Certified bond orders and charges of a seven-site cluster with 11 bonds in the extended Hubbard model

The seven sites have one orbital each, and the 11 bonds are 1–2–…–7, 1–4, 1–5, 2–7, 3–5 and 4–6. The Hamiltonian is H = −t Σ hᵢⱼ + U Σ nᵢ↑nᵢ↓ + V Σ (nᵢ − 1)(nⱼ − 1), where hᵢⱼ = Σσ (c†ᵢσ cⱼσ + h.c.) hops along a bond. Here t = 1, U = 8 and V = 3 on the bonds, so energies are in units of t.

Consider the lowest state of this finite lattice model with eight electrons and total spin S = Sᶻ = 0, or the equal mixture if there are several. We bound its expectation values of 12 local operators X, such as h₂₇, n₁, n₄↑n₄↓ and S₂·S₇. A bond's order is ⟨hᵢⱼ⟩/2.

Bounds are rounded outwards (lower ones down, upper ones up, after a tiny safety margin that can shift even round values). Ratios and percentages come from the printed numbers.

The one-electron levels are −3.302, −1, −0.760, 0, 1, 1.660 and 2.402, so eight free electrons close a shell below a gap of 1.000. Site by site, the frontier orbitals are (0.71, 0, −0.71, 0, 0, 0, 0) at 0 and (0, 0, 0, 0.71, −0.71, 0, 0) at 1. A Lanczos vector of spin 0 over 1225 determinants shows that the lowest singlet has ⟨H⟩ ≤ 1.8086, against 2.9830 for the best determinant found, a correlation energy of 1.1744. So that singlet's ⟨X⟩ lies between the least and greatest values over all moments that obey its ceiling on ⟨H⟩, make ⟨A†B⟩ a positive semidefinite matrix, and have ⟨A†Z⟩ = 0 for Z = Σnᵢ − 8 and the total Sᶻ and S⁺. They are also invariant under spin rotations and the four permutations of the sites that preserve H. A and B run over 1, cᵢσ, nᵢ, nᵢ↑nᵢ↓, cᵢ↑cᵢ↓ and the spins Sᵢ and the families below, together with adjoints, spin-rotated images and i ↔ j.

level | added | moments | ⟨H⟩ ≥ | room under the ceiling | room/correlation energy | seconds for all X
1 | nᵢ↓cᵢ↑ on the 7 sites | 126 | −2.5556 | 4.3642 | 372% | 1.3
2 | c†c and cc on all 21 pairs (the D, Q and G conditions); Sᶻᵢcⱼ↑ + S⁻ᵢcⱼ↓ on the 11 bonds | 481 | 0.7918 | 1.0168 | 87% | 8.6
3 | nᵢcⱼ↑ on the 11 bonds; c†ⱼ↓cᵢ↑cᵢ↓ on the 11 bonds; Sᶻᵢcₖ↑ + S⁻ᵢcₖ↓ on the 10 pairs i, k two bonds apart | 1167 | 1.1403 | 0.6683 | 57% | 45
4 | stationarity conditions, ⟨[H, A†B]⟩ = 0, true of any eigenstate, for A and B of the form cᵢ↑ or nᵢ↓cᵢ↑ | 1177 | 1.1529 | 0.6557 | 56% | 46

Each end of each interval on ⟨X⟩ has its own verified certificate.

X | free electrons | level 1 | level 2 | level 3 | level 4 | symmetry-averaged trial state
h₁₂ | 0.938 | [−0.95, 1.42] | [−0.01, 1.25] | [0.113, 1.158] | [0.188, 1.087] | 0.787
h₁₄ | 0.665 | [−0.46, 1.01] | [0.11, 0.88] | [0.211, 0.830] | [0.261, 0.786] | 0.561
h₂₇ | 1.226 | [−1.67, 2.01] | [−0.18, 1.78] | [0.041, 1.691] | [0.146, 1.504] | 1.198
h₄₅ | 1.343 | [−1.74, 2.01] | [−0.46, 1.65] | [−0.276, 1.521] | [−0.198, 1.313] | 1.145
h₄₆ | 0.815 | [−0.91, 1.42] | [−0.03, 1.15] | [0.110, 1.074] | [0.189, 0.986] | 0.729
h₂₇ − h₁₄ | 0.561 | [−2.49, 2.05] | [−0.74, 1.28] | [−0.511, 1.164] | [−0.408, 0.988] | 0.637
n₁ | 1.526 | [0.25, 1.98] | [0.77, 1.84] | [0.852, 1.782] | [0.886, 1.715] | 1.603
n₄ | 0.672 | [0.18, 1.88] | [0.43, 1.43] | [0.497, 1.351] | [0.581, 1.313] | 0.675
n₁↑n₁↓ | 0.582 | [−0.01, 0.98] | [0.01, 0.85] | [0.030, 0.786] | [0.054, 0.724] | 0.610
n₄↑n₄↓ | 0.113 | [−0.01, 0.90] | [−0.01, 0.44] | [0.006, 0.374] | [0.028, 0.350] | 0.045
S₁·S₄ | −0.041 | [−0.74, 0.42] | [−0.42, 0.08] | [−0.385, 0.050] | [−0.366, 0.046] | −0.031
S₂·S₇ | −0.141 | [−0.75, 0.75] | [−0.68, 0.21] | [−0.640, 0.158] | [−0.587, 0.151] | −0.302

No level proves that ⟨h₂₇⟩ > ⟨h₁₄⟩, that the interaction lowers ⟨n₄↑n₄↓⟩ or that the interaction lowers ⟨S₂·S₇⟩, as in the trial state. Subtracting level 4's intervals of h₂₇ and h₁₄ would give [−0.640, 1.243], 1.35 times as wide as bounding the difference itself. Stationarity narrows the intervals by 5% for S₁·S₄ up to 18% for h₂₇.

A worse trial state raises the ceiling. At level 3 the interval for h₁₄ then grows like this:

ceiling raised by | room | interval | width/√room
0 | 0.6683 | [0.211, 0.830] | 0.76
0.7 | 1.3683 | [0.036, 0.920] | 0.76
2 | 2.6683 | [−0.234, 0.990] | 0.75
10 | 10.6683 | [−0.991, 1.001] | 0.61

From the first row to the third, the width goes as the room to the power 0.49, near the ½ expected if the least energy at fixed ⟨X⟩ is quadratic in ⟨X⟩.